Anticommuting sets for eight Majorana fermions with six couplings

The γᵢ are Hermitian, with γᵢγⱼ + γⱼγᵢ = 2δᵢⱼ, and act on 16 states, of both fermion parities. A string is a Hermitian product such as iγ₁γ₂, and squares to 1. Enclose the lowest eigenvalue E₀ of
  (a) H = γ₁γ₂γ₃γ₈ + γ₁γ₃γ₄γ₆ − γ₁γ₄γ₅γ₇ − γ₁γ₆γ₇γ₈ − γ₂γ₅γ₇γ₈ + γ₄γ₅γ₇γ₈
  (b) H = −3γ₁γ₂γ₃γ₈ + 2γ₁γ₃γ₄γ₆ + 3γ₁γ₄γ₅γ₇ − γ₁γ₆γ₇γ₈ + 3γ₂γ₅γ₇γ₈ − γ₄γ₅γ₇γ₈
  (c) H = −γ₁γ₂γ₃γ₈ − 2γ₁γ₃γ₄γ₆ + γ₁γ₄γ₅γ₇ + 2γ₁γ₆γ₇γ₈ − γ₂γ₅γ₇γ₈ − 2γ₄γ₅γ₇γ₈

Bounds are rounded outwards (lower ones down, upper ones up). Percentages come from the rounded numbers as printed.

(a) Giving each term its own lowest eigenvalue, E₀ ≥ −6. These terms anticommute:
  γ₁γ₂γ₃γ₈ with γ₁γ₄γ₅γ₇, γ₄γ₅γ₇γ₈
  γ₁γ₃γ₄γ₆ with γ₄γ₅γ₇γ₈
  γ₁γ₄γ₅γ₇ with γ₄γ₅γ₇γ₈
  γ₂γ₅γ₇γ₈ with γ₄γ₅γ₇γ₈
A sum Σ aP of mutually anticommuting strings squares to Σ a², so it is at least −√(Σ a²). Splitting the terms into such groups,
  −γ₁γ₄γ₅γ₇ + γ₁γ₂γ₃γ₈ + γ₄γ₅γ₇γ₈ ≥ −√(1 + 1 + 1) = −√3
  γ₁γ₃γ₄γ₆ − γ₂γ₅γ₇γ₈ − γ₁γ₆γ₇γ₈ ≥ −3 (term by term)
and E₀ ≥ −3 − √3 ≥ −4.7321.

Putting a = ⟨P⟩ gives Σ⟨P⟩² ≤ 1 on any such set. These inequalities can be added with weights, even where the sets overlap. The weighted sets
  2 × {γ₁γ₃γ₄γ₆, γ₄γ₅γ₇γ₈}
  3 × {γ₁γ₂γ₃γ₈, γ₁γ₄γ₅γ₇, γ₄γ₅γ₇γ₈}
  2 × {γ₂γ₅γ₇γ₈, γ₄γ₅γ₇γ₈}
  2 × {γ₁γ₆γ₇γ₈}
add up to 3⟨γ₁γ₂γ₃γ₈⟩² + 2⟨γ₁γ₃γ₄γ₆⟩² + 3⟨γ₁γ₄γ₅γ₇⟩² + 2⟨γ₁γ₆γ₇γ₈⟩² + 2⟨γ₂γ₅γ₇γ₈⟩² + 7⟨γ₄γ₅γ₇γ₈⟩² ≤ 9. By Cauchy–Schwarz, with each squared coupling divided by its coefficient in that sum,
  ⟨H⟩² ≤ 9·(1/3 + 1/2 + 1/3 + 1/2 + 1/2 + 1/7) = 291/14,
so E₀ ≥ −4.5592.

For an upper bound, start from the state with γ₁γ₃γ₄γ₆ = γ₁γ₂γ₃γ₈ = −1, γ₂γ₅γ₇γ₈ = γ₁γ₆γ₇γ₈ = 1. With c = cos θ and s = sin θ, U = exp(iθG/2) has U†PU = cP + i·sPG if P anticommutes with G. Apply U in turn for
  G = iγ₂γ₃γ₄γ₅γ₇γ₈, c₁ = 21/29, s₁ = −20/29
  G = iγ₂γ₄, c₂ = 24/25, s₂ = −7/25
Only products of the fixed strings have nonzero means in the starting state, so ⟨γ₁γ₂γ₃γ₈⟩ = −c₁c₂ = −504/725, ⟨γ₁γ₃γ₄γ₆⟩ = −c₂ = −24/25, ⟨γ₁γ₄γ₅γ₇⟩ = −s₁c₂ = 96/145, ⟨γ₁γ₆γ₇γ₈⟩ = 1, ⟨γ₂γ₅γ₇γ₈⟩ = c₂ = 24/25, ⟨γ₄γ₅γ₇γ₈⟩ = s₂ = −7/25. This gives ⟨H⟩ = −504/725 − 24/25 − 96/145 − 1 − 24/25 − 7/25 = −3304/725 ≤ −4.5572.

Hence −4.5592 ≤ E₀ ≤ −4.5572, a gap of 0.044% of the trial energy's depth below the spectrum's mean (at 0). Numerically (uncertified) E₀ ≈ −4.55765, so the lower bound has 78% of the slack. In the numerical ground state the sets have Σ⟨P⟩² ≈ 1.00, 1.00, 1.00, 1.00. Equality in the bound would need, among other things, ⟨γ₁γ₃γ₄γ₆⟩ ≈ −0.99 and ⟨γ₂γ₅γ₇γ₈⟩ ≈ 0.99, where that state has −0.96 and 0.96.

(b) Term by term, E₀ ≥ −13. Grouping the terms,
  3γ₁γ₄γ₅γ₇ − 3γ₁γ₂γ₃γ₈ − γ₄γ₅γ₇γ₈ ≥ −√(9 + 9 + 1) = −√19
  2γ₁γ₃γ₄γ₆ + 3γ₂γ₅γ₇γ₈ − γ₁γ₆γ₇γ₈ ≥ −6 (term by term)
and E₀ ≥ −6 − √19 ≥ −10.3589.

The weighted sets
  2 × {γ₁γ₃γ₄γ₆, γ₄γ₅γ₇γ₈}
  4 × {γ₁γ₂γ₃γ₈, γ₁γ₄γ₅γ₇, γ₄γ₅γ₇γ₈}
  3 × {γ₂γ₅γ₇γ₈, γ₄γ₅γ₇γ₈}
  1 × {γ₁γ₆γ₇γ₈}
add up to 4⟨γ₁γ₂γ₃γ₈⟩² + 2⟨γ₁γ₃γ₄γ₆⟩² + 4⟨γ₁γ₄γ₅γ₇⟩² + ⟨γ₁γ₆γ₇γ₈⟩² + 3⟨γ₂γ₅γ₇γ₈⟩² + 9⟨γ₄γ₅γ₇γ₈⟩² ≤ 10. By Cauchy–Schwarz,
  ⟨H⟩² ≤ 10·(9/4 + 4/2 + 9/4 + 1 + 9/3 + 1/9) = 955/9,
so E₀ ≥ −10.3011.

For an upper bound, start from the state with γ₁γ₃γ₄γ₆ = γ₂γ₅γ₇γ₈ = −1, γ₁γ₂γ₃γ₈ = γ₁γ₆γ₇γ₈ = 1. Apply U for
  G = iγ₂γ₃γ₄γ₅γ₇γ₈, c₁ = 21/29, s₁ = −20/29
Then ⟨γ₁γ₂γ₃γ₈⟩ = c₁ = 21/29, ⟨γ₁γ₃γ₄γ₆⟩ = ⟨γ₂γ₅γ₇γ₈⟩ = −1, ⟨γ₁γ₄γ₅γ₇⟩ = s₁ = −20/29, ⟨γ₁γ₆γ₇γ₈⟩ = 1, ⟨γ₄γ₅γ₇γ₈⟩ = 0. This gives ⟨H⟩ = −3·(21/29) + 2·(−1) + 3·(−20/29) − 1 + 3·(−1) = −297/29 ≤ −10.2413.

Hence −10.3011 ≤ E₀ ≤ −10.2413, a gap of 0.58% of the trial energy's depth below the spectrum's mean (at 0). Numerically E₀ ≈ −10.2966, so the upper bound has 92% of the slack. In the ground state the sets have Σ⟨P⟩² ≈ 1.00, 1.00, 1.00, 1.00. Equality in the bound would need, among other things, ⟨γ₁γ₂γ₃γ₈⟩ ≈ 0.73 and ⟨γ₁γ₄γ₅γ₇⟩ ≈ −0.73, where that state has 0.70 and −0.70.

(c) Term by term, E₀ ≥ −9. Grouping the terms,
  −2γ₁γ₃γ₄γ₆ − 2γ₄γ₅γ₇γ₈ ≥ −√(4 + 4) = −2√2
  γ₁γ₄γ₅γ₇ − γ₁γ₂γ₃γ₈ ≥ −√(1 + 1) = −√2
  −γ₂γ₅γ₇γ₈ + 2γ₁γ₆γ₇γ₈ ≥ −3 (term by term)
and E₀ ≥ −3 − 3√2 ≥ −7.2427.

The weighted sets
  4 × {γ₁γ₃γ₄γ₆, γ₄γ₅γ₇γ₈}
  3 × {γ₁γ₂γ₃γ₈, γ₁γ₄γ₅γ₇, γ₄γ₅γ₇γ₈}
  2 × {γ₂γ₅γ₇γ₈, γ₄γ₅γ₇γ₈}
  4 × {γ₁γ₆γ₇γ₈}
add up to 3⟨γ₁γ₂γ₃γ₈⟩² + 4⟨γ₁γ₃γ₄γ₆⟩² + 3⟨γ₁γ₄γ₅γ₇⟩² + 4⟨γ₁γ₆γ₇γ₈⟩² + 2⟨γ₂γ₅γ₇γ₈⟩² + 9⟨γ₄γ₅γ₇γ₈⟩² ≤ 13. By Cauchy–Schwarz,
  ⟨H⟩² ≤ 13·(1/3 + 4/4 + 1/3 + 4/4 + 1/2 + 4/9) = 845/18,
so E₀ ≥ −13√10/6 ≥ −6.8517.

For an upper bound, start from the state with γ₁γ₃γ₄γ₆ = γ₁γ₂γ₃γ₈ = γ₂γ₅γ₇γ₈ = 1, γ₁γ₆γ₇γ₈ = −1. Apply U in turn for
  G = iγ₂γ₄, c₁ = 15/17, s₁ = 8/17
  G = iγ₂γ₃γ₄γ₅γ₇γ₈, c₂ = 21/29, s₂ = −20/29
Then ⟨γ₁γ₂γ₃γ₈⟩ = c₁c₂ = 315/493, ⟨γ₁γ₃γ₄γ₆⟩ = ⟨γ₂γ₅γ₇γ₈⟩ = c₁ = 15/17, ⟨γ₁γ₄γ₅γ₇⟩ = c₁s₂ = −300/493, ⟨γ₁γ₆γ₇γ₈⟩ = −1, ⟨γ₄γ₅γ₇γ₈⟩ = s₁ = 8/17. This gives ⟨H⟩ = −315/493 − 2·(15/17) − 300/493 + 2·(−1) − 15/17 − 2·(8/17) = −3370/493 ≤ −6.8356.

Hence −6.8517 ≤ E₀ ≤ −6.8356, a gap of 0.24% of the trial energy's depth below the spectrum's mean (at 0). Numerically E₀ ≈ −6.8462, so the upper bound has 66% of the slack. In the ground state the sets have Σ⟨P⟩² ≈ 1.00, 1.00, 1.00, 1.00. Equality in the bound would need, among other things, ⟨γ₁γ₃γ₄γ₆⟩ ≈ 0.95 and ⟨γ₂γ₅γ₇γ₈⟩ ≈ 0.95, where that state has 0.91 and 0.91.